Weighted cluster bounds for the infinite-U Hubbard model on the face-centred cubic lattice at n = 7/8

Spin-½ electrons move on an infinite three-dimensional lattice, and the operators c are projected so that no site is doubly occupied. The bond vectors, in the lattice basis, are (1,0,0), (0,1,0), (0,0,1), (1,0,−1), (1,−1,0), (0,1,−1). Each site has twelve bonds.

  H = −Σ_bonds t T_ij,

with T_ij = Σ_σ (c†_iσ c_jσ + h.c.) and n_i = n_i↑ + n_i↓. Here t = −1. There are n = 7/8 electrons per site, and e is the ground-state energy per site. How well do clusters of 2 to 10 sites bound e from below?

Bounds are rounded outwards (lower ones down, upper ones up), and a tiny safety margin can shift even round values. Unless stated otherwise, gaps and percentages come from the printed numbers.

Single bonds. First write H as a sum of two-site operators h.
  6 per cell: h = T_12. With N = 0 to 2 electrons the lowest levels are 0, −1 and 0.
A bond holds N = 7/4 on average, and the cheapest mixture has N = 1 and 2, with weights 1/4 and 3/4, so e ≥ 6 × [1/4 × (−1) + 3/4 × (0)] = −1.5000.

Upper bounds come from trial states. Uncorrelated sites, filled at random, have energy 0. A Fermi sea with one fixed spin direction on each site (a net spin of 0.44 per site) gives e ≤ −0.8936. Separate rods holding 13/24 of the bonds, in matrix-product states of bond dimension 50, give e ≤ −0.6761. A gap is the distance from a lower bound to −0.8936, relative to the energy 0.8936 gained over the uncorrelated sites.

Anderson's clusters. Averaging a ground state over the lattice's symmetries keeps its energy and gives equivalent terms equal means. So if a cluster operator h has the same total coefficient, for each type of term, as one cell of H − μ Σ n_i, then e − 0.875μ = ⟨h⟩, which is at least the lowest level λ of h over all sectors of particle number and Sᶻ. Each bound has its own best μ, and a cluster's means refer to a mixture of the lowest states of h with the right density. The table gives the lower bound on e when each total is shared equally, and when the shares are optimized. Sites are named by position, so 100 is the site at (1,0,0).
row | sites | shape | bonds | largest sector | equal weights | optimized | gap | seconds
(a) | 000 001 010 | triangle | 3 | 6 | −1.5001 | −1.5001 | 68% | <0.1
(b) | 000 001 010 100 | complete graph | 6 | 12 | −1.5001 | −1.5001 | 68% | <0.1
(c) | 010 011 100 101 110 | four triangles | 8 | 30 | −1.5170 | −1.5001 | 68% | <0.1
(d) | 001 002 010 011 101 | five triangles | 8 | 30 | −1.5579 | −1.5001 | 68% | <0.1
(e) | 001 010 011 100 101 110 | eight triangles | 12 | 90 | −1.5001 | −1.5001 | 68% | <0.1
(f) | 011 012 021 101 110 111 | eight triangles | 11 | 90 | −1.5662 | −1.5001 | 68% | 0.1
(g) | 001 002 010 011 100 101 110 | eleven triangles | 15 | 210 | −1.5303 | −1.5001 | 68% | 0.2
(h) | 011 012 020 021 101 110 111 | ten triangles | 14 | 210 | −1.5756 | −1.5001 | 68% | 0.3
(i) | 002 003 011 012 101 102 110 111 | 14 triangles | 18 | 560 | −1.5486 | −1.5001 | 68% | 0.4
(j) | 010 011 012 020 021 101 110 111 | 13 triangles | 17 | 560 | −1.5983 | −1.5001 | 68% | 0.5
(k) | 000 001 002 010 011 020 100 101 110 | 17 triangles | 21 | 1680 | −1.4778 | −1.4082 | 58% | 1
(l) | 011 012 021 101 102 110 111 112 201 | 16 triangles | 20 | 1680 | −1.5131 | −1.4001 | 57% | 2
(m) | 001 002 010 011 012 100 101 102 110 111 | 20 triangles | 25 | 4200 | −1.3866 | −1.3357 | 49% | 4
(n) | 011 012 021 101 102 110 111 112 120 201 | 18 triangles | 23 | 4200 | −1.4373 | −1.3237 | 48% | 8
With equal weights (c), (d), (f), (g), (h), (i), (j) and (l) each lose to some smaller cluster. At equal size, optimized (l) beats (k) and (n) beats (m) despite having fewer bonds.

Number the sites as listed, from 1. Row (l) has bonds 12 13 14 16 17 23 25 27 28 37 45 46 47 49 57 58 59 67 78 79. In its certificate, at μ = 4.63, h is the sum over rows of the coefficient times the average of the operators.
operators | equal share | mean at equal shares (uncertified) | optimized coefficient, rounded
T_ij, total 6:
  T_12, T_14, T_25, T_45 | 1/5 | −0.26 | 0.97
  T_13, T_16, T_23, T_28, T_46, T_49, T_58, T_59 | 2/5 | −0.20 | 0.76
  T_17, T_27, T_47, T_57 | 1/5 | −0.35 | 1.59
  T_37, T_67, T_78, T_79 | 1/5 | −0.25 | 2.68
n_i, total −4.63:
  n_1, n_2, n_4, n_5 | 4/9 | 0.86 | −1.06
  n_3, n_6, n_8, n_9 | 4/9 | 0.93 | −0.41
  n_7 | 1/9 | 0.75 | −3.16
With 0, 1, 2, … electrons the lowest levels are about 0.00, −3.78, −4.53, −4.98, −5.28, −5.422, −5.450, −5.451, −5.451, −4.63. The proved minimum gives e ≥ −5.4515 + 4.63 × 0.875 ≥ −1.4003. A separate certificate, not shown, has less rounded coefficients, and its own minimum over all particle numbers gives −1.4001. Equal weights let ⟨n_3⟩ exceed ⟨n_7⟩ by 0.18, and the optimum brings both to about 0.88.

Reweighting (l) gains 0.1130, or 18% of its gap at equal weights. By the unrounded bounds of separate runs, reweighting only n_i gives 86% of that gain and only T_ij gives 68%.

Result: −1.3237 ≤ e ≤ −0.8936, a gap of 48%. The lower bound comes from row (n), by a separate certificate that is not shown.